Bounds on the magnetization curve of the spin-1 Heisenberg antiferromagnet on the doubled face-centred cubic lattice, J = (1, 1)

Spins 1 sit on the infinite doubled face-centred cubic lattice (two copies, or layers, joined site by site). Its 3D cell has two sites (A1, A2), and A1(1,0,0) is A1 shifted by (1,0,0) cells. Each cell's 13 bonds form two symmetry classes:
class 1, J₁ = 1: A1–A1(1,0,0), A1–A1(0,1,0), A1–A1(0,0,1), A1–A1(1,−1,0), A1–A1(1,0,1), A1–A1(0,1,1), A2–A2(1,0,0), A2–A2(0,1,0), A2–A2(0,0,1), A2–A2(1,−1,0), A2–A2(1,0,1), A2–A2(0,1,1) (in a layer, making separate nets)
class 2, J₂ = 1: A1–A2 (rungs, making dimers)
H = Σ J Sᵢ·Sⱼ − h Σ Sᶻᵢ counts each bond once, with ħ = 1. Bound the ground-state energy per site e at every h ≥ 0, and the field h* at which all spins become polarized.

Decimal bounds and ranges are rounded outwards (lower ends down, upper ends up). Gaps come from the rounded bounds.

Let c₁, c₂ be the mean of ⟨S·S⟩ over each class, and m that of ⟨Sᶻ⟩. Then e = 6c₁ + (1/2)c₂ − hm. A piece with total spin T has Tᶻ ≤ T, so any rising line under its levels, plotted against T, is an operator inequality in Tᶻ. Averaged over the piece's symmetry copies, it holds for these means in any state. S₁, S₂, … are a piece's spins as listed, and a sum of spins shares its letter with its quantum number.

The bond A1–A1(1,0,0) has levels −2, −1, 1 at T = 0, 1, 2, so c₁ ≥ max[−2, 2m − 2, 4m − 3].
The bond A1–A2 likewise gives c₂ ≥ max[−2, 2m − 2, 4m − 3].
(a) On the tetrahedron {A1, A1(1,0,0), A1(0,1,0), A1(0,0,−1)}, T = S₁+S₂+S₃+S₄ gives S₁·S₂ + S₁·S₃ + S₁·S₄ + S₂·S₃ + S₂·S₄ + S₃·S₄ = (1/2)T(T+1) − 4. Its lowest level for each T is −4, −3, −1, 2, 6 at T = 0, 1, 2, 3, 4, and Tᶻ averages to 4m. So
  6c₁ ≥ max[−4, 4m − 4, 8m − 5, 12m − 7, 16m − 10].

Minimizing e under these, with c₁ ≤ 1, c₂ ≤ 1 and |m| ≤ 1, gives a broken line:
h | optimal c₁, c₂ | optimal m | e ≥
0 to 5 | −2/3, −2 | 0 | −5
5 to 9 | −1/2, −3/2 | 1/4 | −15/4 − (1/4)h
9 to 14 | −1/6, −1 | 1/2 | −3/2 − (1/2)h
14 to 18 | 1/3, 0 | 3/4 | 2 − (3/4)h
above 18 | 1, 1 | 1 | 13/2 − h
As e is concave in h, and its slope is at least −1, only the corners need proof, each by a positive combination of the inequalities:
  h = 0: e = (1/2)c₂ + 6c₁ ≥ −1 − 4 = −5
  h = 5: e = (1/2)(c₂ − 2m) + 2(3c₁ − 2m) ≥ −1 − 4 = −5
  h = 9: e = (1/2)(c₂ − 2m) + 2(3c₁ − 4m) ≥ −1 − 5 = −6
  h = 14: e = (1/2)(c₂ − 4m) + 6(c₁ − 2m) ≥ −3/2 − 7 = −17/2
  h = 18: e = (1/2)(c₂ − 4m) + 2(3c₁ − 8m) ≥ −3/2 − 10 = −23/2

Trial states give upper bounds. In the cone state the spins have azimuth 0° at A1, 180° at A2, advancing by 0°, 180° and 180° per cell along the axes, and one polar angle θ. So e ≤ −(5/2) sin²θ + (13/2) cos²θ − h cos θ, which is least at cos θ = (1/18)h, up to 1.
State 1 has all spins up: c₁ = 1, c₂ = 1 and m = 1, so e ≤ 13/2 − h.

The pieces are added one at a time below. Gaps are relative to 2.500, the size of the trial energy at h = 0. The last column is what the inequalities allow once e is at most the trial energy, before that is rounded.
h | e ≥ from bonds | with (a) | e ≤ | gap | m over its saturated value
0 | −13.000 | −5.000 | −2.500 (cone) | 100% | ≤ 0.39
5 | −13.000 | −5.000 | −3.194 (cone) | 72% | ≤ 0.59
10 | −13.000 | −6.500 | −5.277 (cone) | 49% | 0.05 to 0.78
15 | −14.000 | −9.250 | −8.750 (cone) | 20% | 0.45 to 0.92

Above h = 18 the lower bound equals the polarized state's energy, so h* ≤ 18. The cone is lower than that state up to h = 18. So h* = 18 exactly.